Two strictly correlated electrons in a dot of 15 squares

In the continuous plane, the density ρ is constant on unit squares, listed with their lowest corners: A (4,0) 0.15, B (4,1) 0.1, C (5,1) 0.2, D (0,2) 0.1, E (1,2) 0.2, F (2,2) 0.2, G (3,2) 0.1, H (4,2) 0.05, J (5,2) 0.1, K (3,3) 0.2, L (4,3) 0.1, M (5,3) 0.05, P (4,4) 0.15, Q (5,4) 0.05, R (4,5) 0.25. Pairs at distance d repel with w = 1/d. V is the least mean repulsion of any plan, a joint distribution of the 2 positions with density ρ.

Bounds on V are rounded outwards (lower ones down, upper ones up). Gaps come from the printed numbers.

With ∫rρ = (7.7, 5.9) and ∫r²ρ ≈ 55.33, the mean d² of a pair is at most 2(55.33 − 94.1/2) ≈ 16.6, which would need a fixed centre of mass. As w is falling and convex in d², V ≥ 0.245.

A plan on cell centres becomes a continuous one, with the same distances, when all particles slide together across their cells. This one gives V ≤ 0.290:
probability | cells | d² | repulsion, rounded
0.05 | AK | 10 | 0.316
0.1 | AP | 16 | 0.250
0.1 | BR | 16 | 0.250
0.05 | CF | 10 | 0.316
0.15 | CK | 8 | 0.354
0.05 | DH | 16 | 0.250
0.05 | DL | 17 | 0.243
0.1 | EJ | 16 | 0.250
0.05 | EL | 10 | 0.316
0.05 | EP | 13 | 0.277
0.05 | FM | 10 | 0.316
0.05 | FQ | 13 | 0.277
0.05 | FR | 13 | 0.277
0.1 | GR | 10 | 0.316

For a lower bound, take any plan and round each coordinate up or down at random, independently and without bias, to a mesh of spacing h. That adds a variance of h²/6 on average, so if w″ ≤ κ the repulsion rises by at most κh²/6 for each pair and axis, or κh²/3 in all. Lowering 1/d to (3c² − d²)/(2c³) for d < c makes κ = 2/c³. Whatever the plan, each cell's weight goes equally to its corners, giving node occupations m. So for any potential u on the nodes, the rounded plan costs at least the mesh bound, Σmu + min(repulsion − Σu), minimized over all their configurations. For h = 1 and c = 3.5, with an optimal u rounded:
y = 0, x = 4, 5: m = 0.0375, 0.0375; u = 0.033, 0.026
y = 1, x = 4, 5, 6: m = 0.0625, 0.1125, 0.05; u = 0.103, 0.095, 0.054
y = 2, x = 0, 1, 2, 3, 4, 5, 6: m = 0.025, 0.075, 0.1, 0.075, 0.0625, 0.1125, 0.075; u = 0, 0.042, 0.096, 0.138, 0.154, 0.147, 0.088
y = 3, x = 0, 1, 2, 3, 4, 5, 6: m = 0.025, 0.075, 0.1, 0.125, 0.1125, 0.075, 0.0375; u = 0.004, 0.054, 0.112, 0.182, 0.193, 0.154, 0.096
y = 4, x = 3, 4, 5, 6: m = 0.05, 0.1125, 0.0875, 0.025; u = 0.14, 0.175, 0.139, 0.086
y = 5, x = 4, 5, 6: m = 0.1, 0.1125, 0.0125; u = 0.105, 0.098, 0.054
y = 6, x = 4, 5: m = 0.0625, 0.0625; u = 0.054, 0.044
Rounded down, Σmu is 0.2221 and the minimum is 0.0412, with particles at (5, 2) and (3, 3).

Finer meshes, with upper bounds from sliding plans across cells of side h (the best of which stands for V in gap/V), give
h | nodes | c | mesh bound | κh²/3, rounded up | V ≥ | V ≤ | gap/V | time
1 | 28 | 3.5 | 0.263 | 0.016 | 0.247 | 0.290 | 16% | 0.02 s
1/2 | 85 | 3.3 | 0.2721 | 0.0047 | 0.2674 | 0.2797 | 4.4% | 0.03 s
1/3 | 172 | 3.3 | 0.2734 | 0.0021 | 0.2713 | 0.2776 | 2.3% | 0.07 s
1/4 | 289 | 3.3 | 0.2739 | 0.0012 | 0.2727 | 0.2770 | 1.6% | 0.1 s
1/6 | 613 | 3.2 | 0.27497 | 0.00057 | 0.27440 | 0.27654 | 0.77% | 0.5 s
1/8 | 1057 | 3.2 | 0.27509 | 0.00032 | 0.27477 | 0.27641 | 0.59% | 1 s

Averages over the finest plan (uncertified):
one electron in | its partner's position | distance
A, around (4.5, 0.5) | (4.1, 4.0) | 3.6
B, around (4.5, 1.5) | (4.3, 5.3) | 3.9
C, around (5.5, 1.5) | (3.0, 3.5) | 3.4
D, around (0.5, 2.5) | (4.3, 3.1) | 3.9
E, around (1.5, 2.5) | (5.1, 3.0) | 3.8
F, around (2.5, 2.5) | (5.4, 3.8) | 3.5
G, around (3.5, 2.5) | (4.5, 5.4) | 3.5
H, around (4.5, 2.5) | (1.7, 3.8) | 3.9
J, around (5.5, 2.5) | (1.8, 2.7) | 3.8
K, around (3.5, 3.5) | (4.8, 1.1) | 3.3
L, around (4.5, 3.5) | (1.3, 2.1) | 3.8
M, around (5.5, 3.5) | (2.0, 2.5) | 3.7
P, around (4.5, 4.5) | (3.4, 1.3) | 3.7
Q, around (5.5, 4.5) | (2.6, 2.5) | 3.6
R, around (4.5, 5.5) | (3.9, 2.0) | 3.7